A ladder of bounds on the lowest ¹A′, ³A′ and ³A″ levels of HeH₃³⁺ (T shape, R = 1.5 bohr)

Two electrons move in the continuum around fixed nuclei: He, H(2) and H(3) are each a distance R from H(1), with He and H(2) opposite and H(3) at right angles to them, where R = 1.5. In atomic units Ĥ = h₁ + h₂ + 1/r₁₂, with h = −∇²/2 − 1/r_H(1) − 2/r_He − 1/r_H(2) − 1/r_H(3). Energies omit the nuclear repulsion, 2·1/1.5 + 2/1.5 + 1/2.121 + 2/2.121 + 2/3 ≈ 4.748. The point group is Cs, with H(1) at (0.42, 0, 0), He at (−0.64, 1.06, 0), H(2) at (1.48, −1.06, 0) and H(3) at (−0.64, −1.06, 0). In each of the sectors ¹A′ (totally symmetric), ³A′ and ³A″ (transforming like z), the levels are E₀ ≤ E₁ ≤ …, with each multiplet counted once. Enclose E₀.

Bounds are rounded outwards (lower ones and ρ down, upper ones up). Percentage gaps come from the printed numbers.

The simplest bound unites the centres. With the hydrogen-like g_A = −∇²/2 − 5/r_A, h = (1/5)g_H(1) + (2/5)g_He + (1/5)g_H(2) + (1/5)g_H(3), so dropping the repulsion and filling each g's shells gives at least −25 for singlets (1s²) and −15.625 for triplets (1s 2s). The states of h below −0.66 are counted by the eigenvalues above 1 of its Birman–Schwinger kernel. Expanding that in 2024 Sturmians, with a bound on the rest, shows that eigenvalue number 28 is at most 0.978, so there are only 27: 18×a′ + 9×a″. Gaussian orbitals |i⟩ approximate those, and 7×a′ + 3×a″ more allow for correlation. Bounds on their residuals prove h ≥ Σ eᵢ|i⟩⟨i| − 0.66(1 − P), where P projects on all 37. These are the main ones used below, with their radius about the centre of charge, their mean inverse distance from each kind of centre (which shows where they sit) and their e:

orbital | √⟨r²⟩ | ⟨1/r_H(1)⟩ | ⟨1/r_He⟩ | ⟨1/r_H(2)⟩ | ⟨1/r_H(3)⟩ | e
1a′ | 1.31 | 0.86 | 1.77 | 0.39 | 0.56 | −3.585
2a′ | 1.44 | 1.05 | 0.86 | 0.72 | 0.79 | −2.740
3a′ | 1.74 | 0.73 | 0.52 | 0.59 | 0.96 | −2.110
1a″ | 1.91 | 0.63 | 0.59 | 0.42 | 0.52 | −1.804
4a′ | 2.1 | 0.79 | 0.56 | 0.94 | 0.50 | −1.790
5a′ | 2.6 | 0.50 | 0.57 | 0.37 | 0.41 | −1.461
2a″ | 2.6 | 0.46 | 0.48 | 0.44 | 0.42 | −1.273
3a″ | 2.8 | 0.42 | 0.38 | 0.35 | 0.43 | −1.140
4a″ | 3.8 | 0.36 | 0.33 | 0.28 | 0.31 | −0.967

¹A′ has 25·26/2 (a′⊗a′) + 12·13/2 (a″⊗a″) = 403 configurations. ³A′ has 25·24/2 (a′⊗a′) + 12·11/2 (a″⊗a″) = 366 configurations. ³A″ has 25·12 (a′⊗a″) = 300 configurations. Without repulsion a configuration has its bare energy, the sum of its e. A state with an electron outside P is only known to lie above −3.585 − 0.66 = −4.245, a ceiling on every bound from these orbitals. Bazley's projection restores part of the repulsion: by Cauchy–Schwarz, 1/r₁₂ is at least the operator that is (Q r₁₂ Q)⁻¹ on a set Q of configurations and 0 elsewhere, so that replacement lowers every level.

Alone in Q, a configuration is lifted by 1/⟨r₁₂⟩, which is less than its true ⟨1/r₁₂⟩, while the others stay at their bare energies. The lowest few are:

sector | configuration | bare | ⟨r₁₂⟩ | bare + 1/⟨r₁₂⟩ | ⟨1/r₁₂⟩
¹A′ | (1a′)² | −3.585 − 3.585 = −7.170 | 1.229 | −6.36 | 1.12
¹A′ | 1a′ 2a′ | −3.585 − 2.740 = −6.325 | 1.663 | −5.72 | 0.875
¹A′ | 1a′ 3a′ | −3.585 − 2.110 = −5.695 | 2.067 | −5.21 | 0.609
¹A′ | (2a′)² | −2.740 − 2.740 = −5.480 | 1.799 | −4.92 | 0.757
³A′ | 1a′ 2a′ | −3.585 − 2.740 = −6.325 | 2.126 | −5.85 | 0.537
³A′ | 1a′ 3a′ | −3.585 − 2.110 = −5.695 | 2.243 | −5.25 | 0.511
³A′ | 1a′ 4a′ | −3.585 − 1.790 = −5.375 | 2.572 | −4.99 | 0.478
³A′ | 1a′ 5a′ | −3.585 − 1.461 = −5.046 | 2.487 | −4.64 | 0.471
³A″ | 1a′ 1a″ | −3.585 − 1.804 = −5.389 | 2.166 | −4.93 | 0.539
³A″ | 1a′ 2a″ | −3.585 − 1.273 = −4.858 | 2.734 | −4.49 | 0.442
³A″ | 1a′ 3a″ | −3.585 − 1.140 = −4.725 | 2.935 | −4.38 | 0.392
³A″ | 1a′ 4a″ | −3.585 − 0.967 = −4.552 | 3.737 | −4.28 | 0.327

With Q made of all configurations of the lowest orbitals (44 s in all), each sector's first two levels are bounded as follows:

orbitals | size of Q in ¹A′ | E₀ ≥ | E₁ ≥ | size of Q in ³A′ | E₀ ≥ | E₁ ≥ | size of Q in ³A″ | E₀ ≥ | E₁ ≥
1 | 1 | −6.357 | −6.325 | 0 | −6.325 | −5.695 | 0 | −5.389 | −4.858
2 | 3 | −6.344 | −5.695 | 1 | −5.855 | −5.695 | 0 | −5.389 | −4.858
3 | 6 | −6.341 | −5.648 | 3 | −5.855 | −5.375 | 0 | −5.389 | −4.858
4 | 7 | −6.339 | −5.648 | 3 | −5.855 | −5.375 | 3 | −4.928 | −4.858
6 | 16 | −6.321 | −5.625 | 10 | −5.837 | −5.243 | 5 | −4.923 | −4.858
9 | 31 | −6.315 | −5.613 | 22 | −5.833 | −5.238 | 14 | −4.918 | −4.725
13 | 55 | −6.313 | −5.612 | 42 | −5.832 | −5.232 | 36 | −4.909 | −4.477
27 | 216 | −6.306 | −5.603 | 189 | −5.828 | −5.228 | 162 | −4.906 | −4.467
32 | 308 | −6.293 | −5.592 | 276 | −5.822 | −5.222 | 220 | −4.899 | −4.467
37 | 403 | −6.270 | −5.564 | 366 | −5.817 | −5.219 | 300 | −4.893 | −4.458

For a normalized ψ of K symmetrized correlated Gaussians, λ = ⟨Ĥ⟩ is an upper bound and r = (Ĥ − λ)ψ is the residual. If λ < ρ ≤ E₁, then (Ĥ − E₀)(Ĥ − ρ) ≥ 0, which gives Temple's E₀ ≥ λ − ‖r‖²/(ρ − λ). Even with half its kinetic energy, h is certified to stay above −6.2. So with T the electrons' kinetic energy and any s > 0, Ĥ + c ≥ (T + s)/2 for c = 12.4 + s/2. Dividing the product by Ĥ + c discounts the residual's short wavelengths, and gives the weighted bound E₀ ≥ λ − μ(ρ + c)/(ρ − λ) for a certified μ ≥ 2⟨r|(T + s)⁻¹|r⟩. Both norms are rounded up far enough to cover the rounding of λ.

¹A′ has ρ = −5.564, s = 2 and c = 13.4:

K | λ | ‖r‖² | μ | Temple's bound | weighted bound | seconds
4 | −6.127 | 4.51 | 0.153 | −14.14 | −8.257 | 0.2
8 | −6.186 | 2.76 | 0.0727 | −10.63 | −7.102 | 0.5
16 | −6.212 | 2.42 | 0.0243 | −9.95 | −6.506 | 1.1
32 | −6.2209 | 1.24 | 0.00620 | −8.11 | −6.2949 | 2.4
64 | −6.2230 | 0.590 | 0.00103 | −7.119 | −6.2353 | 6.4
128 | −6.22340 | 0.253 | 0.000129 | −6.608 | −6.22494 | 19
256 | −6.223451 | 0.0974 | 1.80×10⁻⁵ | −6.372 | −6.223665 | 64

In the last row ρ − λ = 0.659451, so the weighted bound subtracts 1.80×10⁻⁵·7.836/0.659451 ≤ 0.000214.

³A′ has ρ = −5.219, s = 2 and c = 13.4:

K | λ | ‖r‖² | μ | Temple's bound | weighted bound | seconds
4 | −5.704 | 3.98 | 0.133 | −13.92 | −7.948 | 0.3
8 | −5.763 | 3.61 | 0.0716 | −12.40 | −6.840 | 0.5
16 | −5.791 | 2.31 | 0.0225 | −9.83 | −6.113 | 1.1
32 | −5.7995 | 1.14 | 0.00608 | −7.77 | −5.8852 | 2.2
64 | −5.8017 | 0.436 | 0.000983 | −6.550 | −5.8156 | 5.7
128 | −5.80214 | 0.221 | 0.000131 | −6.182 | −5.80398 | 18
256 | −5.802187 | 0.109 | 1.84×10⁻⁵ | −5.990 | −5.802446 | 63

In the last row ρ − λ = 0.583187, so the weighted bound subtracts 1.84×10⁻⁵·8.181/0.583187 ≤ 0.000259.

³A″ has ρ = −4.458, s = 5 and c = 14.9:

K | λ | ‖r‖² | μ | Temple's bound | weighted bound | seconds
4 | −4.828 | 2.71 | 0.0522 | −12.16 | −6.302 | 0.3
8 | −4.862 | 1.94 | 0.0230 | −9.67 | −5.457 | 0.8
16 | −4.875 | 1.21 | 0.00899 | −7.78 | −5.101 | 2.0
32 | −4.8797 | 0.639 | 0.00252 | −6.40 | −4.9421 | 4.3
64 | −4.8808 | 0.453 | 0.000579 | −5.96 | −4.8951 | 10
128 | −4.88112 | 0.190 | 0.000136 | −5.331 | −4.88448 | 29
256 | −4.881170 | 0.0694 | 3.14×10⁻⁵ | −5.046 | −4.881945 | 100

In the last row ρ − λ = 0.423170, so the weighted bound subtracts 3.14×10⁻⁵·10.442/0.423170 ≤ 0.000775.

Here are the lower bounds together. In brackets is each one's gap to the best upper bound, relative to the ionization energy (the ion's ground energy, from a separate trial function, less this level's upper bound: −3.581 + 6.223 = 2.642 for ¹A′, −3.581 + 5.802 = 2.221 for ³A′, −3.581 + 4.881 = 1.300 for ³A″).

method | ¹A′ | ³A′ | ³A″
united centres | −25 (711%) | −15.625 (442%) | −15.625 (826%)
bare | −7.170 (36%) | −6.325 (24%) | −5.389 (39%)
Bazley, one configuration | −6.357 (5.1%) | −5.855 (2.4%) | −4.928 (3.6%)
Bazley, 37 orbitals | −6.270 (1.8%) | −5.817 (0.67%) | −4.893 (0.91%)
Temple | −6.372 (5.6%) | −5.990 (8.5%) | −5.046 (13%)
weighted | −6.223665 (0.0081%) | −5.802446 (0.012%) | −4.881945 (0.060%)
E₀ ∈ | [−6.223665, −6.223451] | [−5.802446, −5.802187] | [−4.881945, −4.881170]

³A′ − ¹A′ is in [0.421005, 0.421478], and the first row whose bound on ³A′ proves that order is "Bazley, one configuration". ³A″ − ¹A′ is in [1.341506, 1.342495], and the first row whose bound on ³A″ proves that order is "bare". Adding at least 4.747 for the centres puts ¹A′ above −1.477, at least 1.370 above separated ground-state He + H⁺ + H⁺ + H⁺ (at most −(2 − 5/16)² ≤ −2.847, by a screened 1s² trial function). Adding at least 4.747 for the centres puts ³A′ above −1.056, at least 1.444 above separated ground-state He⁺ + H + H⁺ + H⁺ (−2 − 1/2 = −2.5). The lowest triplet is ³A′, as the same methods give ³A″ ≥ −4.881945. The last trial functions have these means, which are not bounds (Σ runs over the electrons, and equivalent centres are averaged):

state | kinetic energy | r₁₂ | 1/r₁₂ | Σ1/r_H(1) | Σ1/r_He | Σ1/r_H(2) | Σ1/r_H(3)
¹A′ | 2.709 | 1.66 | 0.782 | 1.856 | 2.850 | 0.912 | 1.246
³A′ | 3.113 | 2.30 | 0.491 | 1.797 | 2.554 | 1.172 | 1.329
³A″ | 2.474 | 2.48 | 0.466 | 1.426 | 2.256 | 0.827 | 1.056